The one-dimensional exponential model of H₂

Two electrons on a continuous line repel by w(r) = exp(−r/2), in atomic units. Fixed nuclei of charges 1 and 1 at x = −1.5 and 1.5 attract each with v(x) = −exp(−|x + 1.5|/2) − exp(−|x − 1.5|/2). E is the lowest triplet, and E′ the second triplet. Nuclear repulsion is not included.

Bounds, including those on v and orbital energies, are rounded outwards (lower ones down, upper ones up). Tabulated gaps come from the printed numbers.

Cutting the line at ±20 with Neumann conditions can only lower E, and v ≥ −0.001 outside. With one or two electrons out there, their repulsion dropped and the rest bounded as below, the energy is at least −0.928 − 0.001 = −0.929 or −2 × 0.001 = −0.002. So a lower bound for |x| < 20 holds on the whole line, up to −0.929.

At the nuclei, v(1.5) = −exp(−1.5) − 1 = −1.223. Inside the cuts, orbitals 1 to 8 have energies of at least −0.928, −0.668, −0.299, −0.128, −0.025, 0.001, 0.010, 0.035. Dropping w gives E ≥ −0.928 − 0.668 = −1.596.

A preliminary trial state gives E ≤ −1.35. Bazley's inequality w ≥ P[P(w + c)⁻¹P]⁻¹P − c holds for any projection P and shift c > 0. If P keeps the orbital products with energy under the cutoff −1.35 + c, all others stay at or above −1.35, and a finite matrix gives the bound. For the orbitals (1,2) alone, ⟨w⟩ ≈ 0.431 − 0.160 ≈ 0.271 would become 1/3.154 − 0.1 ≈ 0.217 at c = 0.1. The cutoff −1.25 keeps one triplet and gives −1.379. The best trial state's main configurations in the first eight orbitals have these uncertified weights.
orbitals | energy | in that matrix's lowest state | in the best trial state (hard-wall orbitals)
(1,2) | −0.928 − 0.668 = −1.596 | 1.0000 | 0.9571
(2,3) | −0.668 − 0.299 = −0.967 | left out | 0.0288
(1,4) | −0.928 − 0.128 = −1.056 | left out | 0.0103
(2,5) | −0.668 − 0.025 = −0.693 | left out | 0.0008
(1,8) | −0.928 + 0.035 = −0.893 | left out | 0.0005
(1,6) | −0.928 + 0.001 = −0.927 | left out | 0.0004
all others | – | under 0.0005 | 0.0021

Rayleigh–Ritz with walls at ±20 gives upper bounds, and gaps are relative to w's effect, 0.243.
c | cutoff | Neumann states | lower | upper | gap | time
0.1 | −1.25 | 1 | −1.379 | −1.324 | 23% | 60 ms
0.3 | −1.05 | 3 | −1.360 | −1.329 | 13% | 60 ms
0.5 | −0.85 | 9 | −1.3547 | −1.3499 | 2.0% | 60 ms
1 | −0.35 | 27 | −1.3533 | −1.3521 | 0.49% | 40 ms
1.5 | 0.15 | 71 | −1.35301 | −1.35267 | 0.14% | 50 ms
3 | 1.65 | 263 | −1.352921 | −1.352872 | 0.020% | 0.10 s
10 | 8.65 | 1159 | −1.3529084 | −1.3529023 | 0.0025% | 3.4 s
So −1.3529084 ≤ E ≤ −1.3529023. Even without w, the enclosures of the orbital energies would leave a gap of 4.1×10⁻⁶. Removing one electron leaves H₂⁺ in [−0.92773, −0.92772], costing 0.4251723 to 0.4251884.

The same method encloses the other state.
state | bound without w (inside the cuts) | main orbitals and weight | lower | upper | minus E
second triplet | −1.227 | (1,3), 83% | −1.0253293 | −1.0253249 | [0.3275730, 0.3275835]

Moving the two nuclei gives:
distance | nuclear repulsion | that plus E | E′ − E
2 | w(2) = 0.3679 | [−1.06250, −1.06246] | [0.27725, 0.27731]
2.5 | w(2.5) = 0.2865 | [−1.10440, −1.10437] | [0.30528, 0.30533]
3 | w(3) = 0.22313016 | [−1.1297783, −1.1297721] | [0.3275730, 0.3275835]
3.5 | w(3.5) = 0.1738 | [−1.14422, −1.14419] | [0.34422, 0.34426]
4.5 | w(4.5) = 0.1054 | [−1.15576, −1.15574] | [0.36532, 0.36536]
The total falls at each step outwards.